Casimir bounds for Fe₇Mn₄ as an 11-site fragment of the face-centred cubic lattice

Sites 1, 2, 4, 6 are Mn²⁺ (s = 5/2); sites 3, 5, 7…11 are Fe³⁺ (s = 5/2). H = Σ J Sᵢ·Sⱼ over 20 bonds (model values, cm⁻¹):
J = 30 on 3–5, 3–7, 3–8, 3–10, 5–7, 5–8, 7–9, 7–10, 8–10, 8–11
J = 20 on 1–3, 1–5, 1–7, 2–3, 2–5, 2–8, 4–7, 6–8
J = 6 on 1–4, 2–6
Bound E₀, the lowest of its 3.6×10⁸ energies, by splitting H into solvable pieces.

Bounds, including those in the coupled state's steps, are rounded outwards (lower ones down, upper ones up). Gaps, the slack and its shares come from the printed numbers.

If H is a sum of pieces, E₀ is at least the sum of their lowest eigenvalues. S(A) sums the spins on the sites A, so S(A)² = Σ s(s+1) + 2Σ Sᵢ·Sⱼ. Two such spins of sizes a and b, coupled to c (written a ⊗ b → c), have S(A)·S(B) = [c(c+1) − a(a+1) − b(b+1)]/2. Images are under (1 2)(4 6)(7 8)(9 11).

Minimizing each bond, E₀ ≥ −8×20×(5/2)×(5/2 + 1) − 2×6×(5/2)×(5/2 + 1) − 10×30×(5/2)×(5/2 + 1) = −4130. That would need S₃·S(1,2,5,7,8,10) = −6×8.75 = −52.5, below its minimum −40.

A star is a site with some of its neighbours. A linear program shares the couplings among stars:
  S₇·S(1,3,4,5,9,10) ≥ −(5/2)×(15 + 1) = −40; likewise S₈·S(2,3,5,6,10,11)
  14 S₇·S(1,3,4,9,10) ≥ −14×(5/2)×(25/2 + 1) = −472.5; likewise S₈·S(2,3,6,10,11)
  5 S₁·S(3,4,5,7) ≥ −5×(5/2)×(10 + 1) = −137.5; likewise S₂·S(3,5,6,8)
  15 S₃·S(1,5,8,10) ≥ −15×(5/2)×(10 + 1) = −412.5; likewise S₃·S(2,5,7,10)
  14 S₅·S(1,2,7,8) ≥ −14×(5/2)×(10 + 1) = −385
  5 S₇·S(4,5,9,10) ≥ −5×(5/2)×(10 + 1) = −137.5; likewise S₈·S(5,6,10,11)
  10 S₇·S(5,9,10) ≥ −10×(5/2)×(15/2 + 1) = −212.5; likewise S₈·S(5,10,11)
  S₁·S(4,5) ≥ −(5/2)×(5 + 1) = −15; likewise S₂·S(5,6)
Pairs in several pieces get their full J: 15 + 5 = 20 on 1–3; 5 + 1 = 6 on 1–4; 14 + 5 + 1 = 20 on 1–5, 1–7, 4–7; 2×15 = 30 on 3–5, 3–10; 15 + 14 + 1 = 30 on 3–7; 14 + 10 + 5 + 1 = 30 on 5–7, 7–9, 7–10 (and pairs equivalent by symmetry). So E₀ ≥ −2×40 − 2×472.5 − 2×137.5 − 2×412.5 − 385 − 2×137.5 − 2×212.5 − 2×15 = −3240. No weights do better: ⟨Sᵢ·Sⱼ⟩ = −6.25 on 1–3, 1–7, 2–3, 2–8, 3–5, 3–7, 3–8, 4–7, 5–7, 5–8, 6–8, 7–10, 8–10; −7.5 on 1–4, 1–5, 2–5, 2–6; −8.75 on 3–10, 7–9, 8–11 obeys all such inequalities at this energy. But it makes S(1,3,5,7)² = 35 + 2×(−5×6.25 − 7.5) = −42.5, below its minimum 0.

Adding triangles and tetrahedra:
  3 S₁·S(3,4,5) ≥ −3×(5/2)×(15/2 + 1) = −63.75; likewise S₂·S(3,5,6)
  7.5 S(1,3,5,7)² ≥ 0; likewise S(2,3,5,8)²
  15 S₇·S(4,9,10) ≥ −15×(5/2)×(15/2 + 1) = −318.75; likewise S₈·S(6,10,11)
  1.5 S(1,4,7)² ≥ 1.5×(1/2)×(3/2) = 1.125; likewise S(2,6,8)²
  S(1,5,7)² ≥ (1/2)×(3/2) = 0.75; likewise S(2,5,8)²
  2 S₃·S(1,2) ≥ −2×(5/2)×(5 + 1) = −30
  7.5 S(3,7,10)² ≥ 7.5×(1/2)×(3/2) = 5.625; likewise S(3,8,10)²
  2 S₇·S(4,9) ≥ −2×(5/2)×(5 + 1) = −30; likewise S₈·S(6,11)
  13 S₇·S(5,9) ≥ −13×(5/2)×(5 + 1) = −195; likewise S₈·S(5,11)
Pairs in several pieces get their full J: 15 + 3 + 2 = 20 on 1–3, 1–5, 1–7, 4–7; 2×3 = 6 on 1–4; 2×15 = 30 on 3–5, 3–7, 3–10, 7–10; 15 + 13 + 2 = 30 on 5–7, 7–9 (and pairs equivalent by symmetry). Subtract the squares' s(s+1) terms, 120×8.75 = 1050. So E₀ ≥ −2×63.75 − 2×318.75 + 2×1.125 + 2×0.75 − 30 + 2×5.625 − 2×30 − 2×195 − 1050 = −2280. Bicliques such as S(3,5)·S(1,2,7,8) gain nothing.

Any state's mean energy bounds E₀ from above. A collinear state with 3, 4, 5, 6, 9, 10, 11 down frustrates 1–7, 2–8, 3–5, 3–10 and gives −8×187.5 − 6×125 − 2×37.5 + 2×125 + 2×187.5 = −1700. In a coupled state Sᵢ acts as gᵢS(A) (projection theorem), with g = 1 at first. Joining A to B adds the energy K times the product S(A)·S(B), where K = Σ J gᵢgⱼ over the bonds between them:
  Align S(1,2) to 5: g = 1/2.
  Align S(4,5,6,9,11) to 25/2: g = 1/5.
  Align S(7,8) to 5: g = 1/2.
  S(1,2) with S₃, 5 ⊗ 5/2 → 5/2: product (8.75 − 30 − 8.75)/2 = −15, K = 2×20×(1/2) = 20, energy −300; g scales by (30 − 15)/8.75 = 12/7 and −5/7.
  S(1,2,3) with S(4,5,6,9,11), 5/2 ⊗ 25/2 → 10: product (110 − 8.75 − 168.75)/2 = −33.75, K = 2×6×(1/5)×(6/7) + 2×20×(1/5)×(6/7) + 30×(−5/7)×(1/5) = 162/35, energy −2187/14; g scales by (8.75 − 33.75)/110 = −5/22 and 27/22.
  S(1…6,9,11) with S₁₀, 10 ⊗ 5/2 → 25/2: product (168.75 − 110 − 8.75)/2 = 25, K = 30×(25/154) = 375/77, energy 9375/77; g scales by (110 + 25)/168.75 = 4/5 and 1/5.
  S(1…6,9,10,11) with S(7,8), 25/2 ⊗ 5 → 15/2: product (63.75 − 168.75 − 30)/2 = −67.5, K = 2×20×(−12/77)×(1/2) + 2×30×(10/77)×(1/2) + 2×20×(54/275)×(1/2) + 4×30×(54/275)×(1/2) + 2×30×(1/5)×(1/2) = 8658/385, energy < −1517.96.
So E₀ ≤ −300 − 2187/14 + 9375/77 − 1517.96 < −1852.4, with S = 15/2.

method | certified E₀ | relative gap to −1922.1
20 bonds | ≥ −4130.0 | 115%
+ 225 stars | ≥ −3240.0 | 69%
+ 14 triangles and tetrahedra | ≥ −2280.0 | 19%
+ 31 bicliques | ≥ −2280.0 | 19%
+ mixtures of S(A)², S(B)², S(A)·S(B) on pairs, ≤ 6 connected sites, stars or bicliques (0.3 s) | ≥ −2051.4 | 6.7%
SDP, ⟨O†O⟩ ≥ 0 for O linear in the spins (31 moments, <0.1 s) | ≥ −2409.2 | 25%
SDP, O quadratic (827 moments, 0.6 s) | ≥ −1934.8 | 0.66%
collinear | ≤ −1700.0 | 12%
coupled | ≤ −1852.4 | 3.6%
matrix-product state (80 multiplets kept, S = 15/2, 3 s) | ≤ −1922.1 | 0

Uncertified ⟨Sᵢ·Sⱼ⟩, averaged over images, in the matrix-product state (coupled state in brackets): −7.19 (−7.50) on 1–3, −5.85 (−5.79) on 1–4, −5.49 (−5.79) on 1–5, 4.54 (5.26) on 1–7, 4.31 (4.82) on 3–5, −4.00 (−4.38) on 3–7, 0.80 (4.06) on 3–10, −6.48 (−6.63) on 4–7, −6.60 (−6.63) on 5–7, −7.06 (−6.63) on 7–9, −6.01 (−6.75) on 7–10. The last split's slack, −1922.1 + 2280 = 357.9, divides among its pieces by how far their means in that state (from unrounded correlations) exceed their minima:
piece | mean | minimum | share with images
7.5 S(3,7,10)² | 58.6 | 5.625 | 30%
7.5 S(1,3,5,7)² | 46 | 0 | 26%
15 S₇·S(4,9,10) | −293 | −318.75 | 14%
13 S₇·S(5,9) | −177.6 | −195 | 10%
1.5 S(1,4,7)² | 16 | 1.125 | 8%
S(1,5,7)² | 11 | 0.75 | 6%
3 S₁·S(3,4,5) | −55.6 | −63.75 | 5%
2 S₇·S(4,9) | −27.1 | −30 | 2%
2 S₃·S(1,2) | −28.8 | −30 | <0.5%
Rounding makes the shares total 101%.